Relaxation rate of a birth–death process with pairwise autocatalysis

A count n = 0, 1, 2, … rises by one at rate b(n) = 12 + 0.25n(n − 1) (inflow + pairwise autocatalysis) and falls by one at rate d(n) = 0.2n(n − 1)(n − 2) + 6n/(n² + 4) (three-body loss + substrate-inhibited removal). Bound the generator's gap Δ, with no cut-off on n.

Bounds are rounded outwards (lower ones down, upper ones up), and the constant B in Hardy's inequality is rounded up. Percentages come from the printed bounds.

For any observable f, the differences f(n+1) − f(n) decay under a tridiagonal matrix whose row n is −d(n), a(n) = b(n) + d(n+1), −b(n+1). Constants drop out, so its lowest level is Δ. A positive trial vector with successive ratios v(n) gives Chen's Barta-type bound Δ ≥ inf κ(n), κ = a(n) − d(n)/v(n−1) − b(n+1)v(n).
With v = 1, κ = (6n⁶ + n⁵ + 32n⁴ − 51n³ − 28n² − 280n + 240)/[10(n² + 2n + 5)(n² + 4)], and runs 1.2, −0.2, 11/130, 1.92, 146/29, 9.37, …. Its least value is at n = 1, and gives no bound.

From π(n+1)/π(n) = b(n)/d(n+1), the equilibrium π runs 0.00029, 0.0029, 0.023, 0.111, 0.250, 0.288, 0.196, 0.090, 0.030, 0.0076, …, with median 5. Hardy's inequality gives Δ ≥ 1/(4B), where B is the largest product of a tail's probability and the resistance Σ1/(πb) between it and the median. From the unrounded π, the largest on each side are 0.1372 × 0.9334 for n ≤ 3 and 0.3251 × 0.2045 for n ≥ 6. So Δ ≥ 1/(4 × 0.129) ≥ 1.93.

To force κ ≥ x, take p(n) = b(n+1)v(n) from the pivots p(n) = a(n) − x − b(n)d(n)/p(n−1). Long values of b, d and a are shown to five digits, but used unrounded:
n | b | d | a | p at x = 6, rounded down | at 6.2, up
0 | 12 | 0 | 13.2 | 7.2 | 7
1 | 12 | 1.2 | 13.5 | 5.5 | 5.25
2 | 12.5 | 1.5 | 1961/130 | 5.67 | 5.32
3 | 13.5 | 168/65 | 19.5 | 7.34 | 6.75
4 | 15 | 6 | 813/29 | 9.77 | 8.51
5 | 17 | 378/29 | 41.9 | 13.2 | 9.67
6 | 19.5 | 24.9 | 6603/106 | 19.5 | 5.89
7 | 22.5 | 2268/53 | 90.406 | 35 | −79.2
8 | 26 | 5772/85 | 10832/85 | – | –
As p(7) ≥ b(8), continue with v = 1. Then κ(8 + j) − 6 ≥ (6j⁶ + 289j⁵ + 5772j⁴ + 61013j³ + 358336j² + 1100104j + 1360000)/[10(j² + 16j + 68)(j² + 18j + 85)] ≥ 0, so Δ ≥ 6. The pivot −79.2 shows that a finite block has a level at or below 6.2, so Δ ≤ 6.2.

The same two tests, with x optimized:
pivots kept | tail v | Δ ≥ | Δ ≤ | width over the best upper bound | seconds
2 | 1 | none | 9.56 | – | 0.2
3 | 1 | 0.0650 | 8.05 | 131% | 0.2
5 | 1 | 3.60 | 6.79 | 52% | 0.2
7 | 1 | 5.92 | 6.24 | 5.2% | 0.2
9 | 1 | 6.0942 | 6.1091 | 0.24% | 0.2
10 | 1 | 6.09906 | 6.1017 | 0.043% | 0.2
12 | 1 | 6.09988 | 6.09994 | <0.001% | 0.2

So 6.09988 ≤ Δ ≤ 6.09994, a width of under 0.001% of the upper bound. Hardy reaches 32% of that bound. The test function n has ⟨b⟩/Var n ≈ 17.4/1.95, about 1.46 times that bound (uncertified).